Casimir bounds for Cu₉ as a strip of 7 edge-sharing triangles

All 9 sites are Cu²⁺ (s = 1/2). H = Σ J Sᵢ·Sⱼ over 15 bonds (model values, cm⁻¹):
J = 40 on 1–3, 2–4, 3–5, 4–6, 5–7, 6–8, 7–9
J = 20 on 1–2, 2–3, 3–4, 4–5, 5–6, 6–7, 7–8, 8–9
Bound E₀, the lowest of its 512 energies, by splitting H into solvable pieces.

Bounds are rounded outwards (lower ones down, upper ones up). Gaps, the slack and its shares come from the printed numbers.

If H is a sum of pieces, E₀ is at least the sum of their lowest eigenvalues. S(A) sums the spins on the sites A, so S(A)² = Σ s(s+1) + 2Σ Sᵢ·Sⱼ. Two such spins of sizes a and b, coupled to c (written a ⊗ b → c), have S(A)·S(B) = [c(c+1) − a(a+1) − b(b+1)]/2. Images are under (1 9)(2 8)(3 7)(4 6).

Minimizing each bond, E₀ ≥ −8×20×(1/2)×(1/2 + 1) − 7×40×(1/2)×(1/2 + 1) = −330. That would need S₃·S(1,2,4,5) = −4×0.75 = −3, below its minimum −1.5.

A star is a site with some of its neighbours. A linear program shares the couplings among stars:
  20 S₄·S(2,3,5,6) ≥ −20×(1/2)×(2 + 1) = −30; likewise S₆·S(4,5,7,8)
  20 S₂·S(1,3,4) ≥ −20×(1/2)×(3/2 + 1) = −25; likewise S₈·S(6,7,9)
  40 S₃·S(1,5) ≥ −40×(1/2)×(1 + 1) = −40; likewise S₇·S(5,9)
Pairs in several pieces get their full J: 2×20 = 40 on 2–4, 4–6 (and pairs equivalent by symmetry). So E₀ ≥ −2×30 − 2×25 − 2×40 = −190. No weights do better: ⟨Sᵢ·Sⱼ⟩ = −0.25 on 1–2, 2–3, 3–4, 4–5, 4–6, 5–6, 6–7, 7–8, 8–9; −0.5 on 1–3, 3–5, 5–7, 7–9; −0.75 on 2–4, 6–8 obeys all such inequalities at this energy. But it makes S(2,3,4)² = 2.25 + 2×(−2×0.25 − 0.75) = −0.25, below its minimum 0.75.

Adding triangles:
  10 S(1,2,3)² ≥ 10×(1/2)×(3/2) = 7.5; likewise S(7,8,9)²
  20 S₃·S(1,5) ≥ −20×(1/2)×(1 + 1) = −20; likewise S₇·S(5,9)
  10 S(3,4,5)² ≥ 10×(1/2)×(3/2) = 7.5; likewise S(5,6,7)²
  20 S₄·S(2,6) ≥ −20×(1/2)×(1 + 1) = −20; likewise S₆·S(4,8)
  20 S₂·S₄ ≥ −20×(1/2)×(1/2 + 1) = −15; likewise S₆·S₈
Pairs in several pieces get their full J: 2×20 = 40 on 1–3, 2–4, 3–5, 4–6 (and pairs equivalent by symmetry). Subtract the squares' s(s+1) terms, 120×0.75 = 90. So E₀ ≥ 2×7.5 − 2×20 + 2×7.5 − 2×20 − 2×15 − 90 = −170. Bicliques such as S(1,4)·S(2,3) gain nothing.

S(A)², S(B)² and S(A)·S(B) commute, so mixed pieces are solvable too, bonded or not:
  20 S₃·S(1,2,4,5) + (20/3) S(1,2,4,5)² is least at 1/2 ⊗ 1 → 1/2: 20×(−1) + (20/3)×2 = −20/3 [2 images]
  −(40/3) S₁·S(4,5) + (10/3) S(4,5)² is least at 1/2 ⊗ 1 → 3/2: −(40/3)×(1/2) + (10/3)×2 = 0 [2 images]
  10 S(1,3,5)² ≥ 10×(1/2)×(3/2) = 15/2; likewise S(5,7,9)²
  20 S₄·S(2,6) ≥ −20×(1/2)×(1 + 1) = −20; likewise S₆·S(4,8)
  −(40/3) S₅·S(1,2) + (10/3) S(1,2)² is least at 1/2 ⊗ 1 → 3/2: −(40/3)×(1/2) + (10/3)×2 = 0 [2 images]
  −(20/3) S₁·S₅ ≥ −(20/3)×(1/2)×(1/2) = −5/3; likewise S₅·S₉
  (20/3) S₂·S₄ ≥ −(20/3)×(1/2)×(1/2 + 1) = −5; likewise S₆·S₈
Pairs in several pieces get their full J: 40/3 + 20/3 = 20 on 1–2, 4–5; 2×20 = 40 on 1–3, 3–5, 4–6; 40/3 − 40/3 = 0 on 1–4, 2–5; 20 + 40/3 − 20/3 − 2×40/3 = 0 on 1–5; 20 + 40/3 + 20/3 = 40 on 2–4 (and pairs equivalent by symmetry). Subtract the squares' s(s+1) terms, 140×(3/4) = 105. So E₀ ≥ −2×20/3 + 2×15/2 − 2×20 − 2×5/3 − 2×5 − 105 = −470/3.

Any state's mean energy bounds E₀ from above. A collinear state with 2, 3, 6, 7 down frustrates 2–3, 4–5, 6–7, 8–9 and gives −7×10 − 4×5 + 4×5 = −70. In a coupled state Sᵢ acts as gᵢS(A) (projection theorem), with g = 1 at first. Joining A to B adds the energy K times the product S(A)·S(B), where K = Σ J gᵢgⱼ over the bonds between them:
  Align S(1,5) to 1: g = 1/2.
  S₂ with S₄, 1/2 ⊗ 1/2 → 0: product (0 − 0.75 − 0.75)/2 = −0.75, K = 40, energy −30.
  S₆ with S₈, 1/2 ⊗ 1/2 → 0: product (0 − 0.75 − 0.75)/2 = −0.75, K = 40, energy −30.
  S(1,5) with S₃, 1 ⊗ 1/2 → 1/2: product (0.75 − 2 − 0.75)/2 = −1, K = 2×40×(1/2) = 40, energy −40; g scales by (2 − 1)/0.75 = 4/3 and −1/3.
  S(1,3,5) with S₉, 1/2 ⊗ 1/2 → 1: product (2 − 0.75 − 0.75)/2 = 0.25, K = 0, energy 0; g scales by 1/2 and 1/2.
  S(1,3,5,9) with S₇, 1 ⊗ 1/2 → 1/2: product (0.75 − 2 − 0.75)/2 = −1, K = 40×(1/3) + 40×(1/2) = 100/3, energy −100/3.
So E₀ ≤ −2×30 − 40 − 100/3 = −400/3, with S = 1/2 carried by S(1,3,5,7,9).

method | certified E₀ | relative gap to −144.61
15 bonds | ≥ −330.00 | 128%
+ 65 stars | ≥ −190.00 | 31%
+ 7 triangles | ≥ −170.00 | 18%
+ 6 bicliques | ≥ −170.00 | 18%
14 pieces as above | ≥ −156.67 | 8.3%
best mixed pieces found (0.3 s) | ≥ −155.94 | 7.8%
SDP, ⟨O†O⟩ ≥ 0 for O linear in the spins (20 moments, <0.1 s) | ≥ −222.61 | 54%
SDP, O quadratic (218 moments, <0.1 s) | ≥ −145.26 | 0.45%
collinear | ≤ −70.00 | 52%
coupled | ≤ −133.33 | 7.8%
diagonalization (blocks ≤ 48, <0.1 s) | −144.62 to −144.61 | 0

Uncertified ⟨Sᵢ·Sⱼ⟩, averaged over images, in the ground state (coupled state in brackets): −0.103 (0.000) on 1–2, −0.565 (−0.500) on 1–3, 0.033 (0.000) on 2–3, −0.662 (−0.750) on 2–4, −0.057 (0.000) on 3–4, −0.375 (−0.417) on 3–5, −0.038 (0.000) on 4–5, −0.245 (0.000) on 4–6. The last split's slack, −144.61 + 156.67 = 12.06, divides among its pieces by how far their means in that state (from unrounded correlations) exceed their minima:
piece | mean | minimum | share with images
20 S₄·S(2,6) | −18.15 | −20 | 31%
20 S₃·S(1,2,4,5) + (20/3) S(1,2,4,5)² | −5.56 | −20/3 | 18%
−(40/3) S₅·S(1,2) + (10/3) S(1,2)² | 1.05 | 0 | 17%
−(40/3) S₁·S(4,5) + (10/3) S(4,5)² | 0.89 | 0 | 15%
(20/3) S₂·S₄ | −4.42 | −5 | 10%
−(20/3) S₁·S₅ | −1.34 | −5/3 | 5%
10 S(1,3,5)² | 7.72 | 7.5 | 4%

Diagonalization finds S = 1/2 for the ground state. It puts other total spins, led by 3/2, above −115.14, so at least 29.47 cm⁻¹ higher.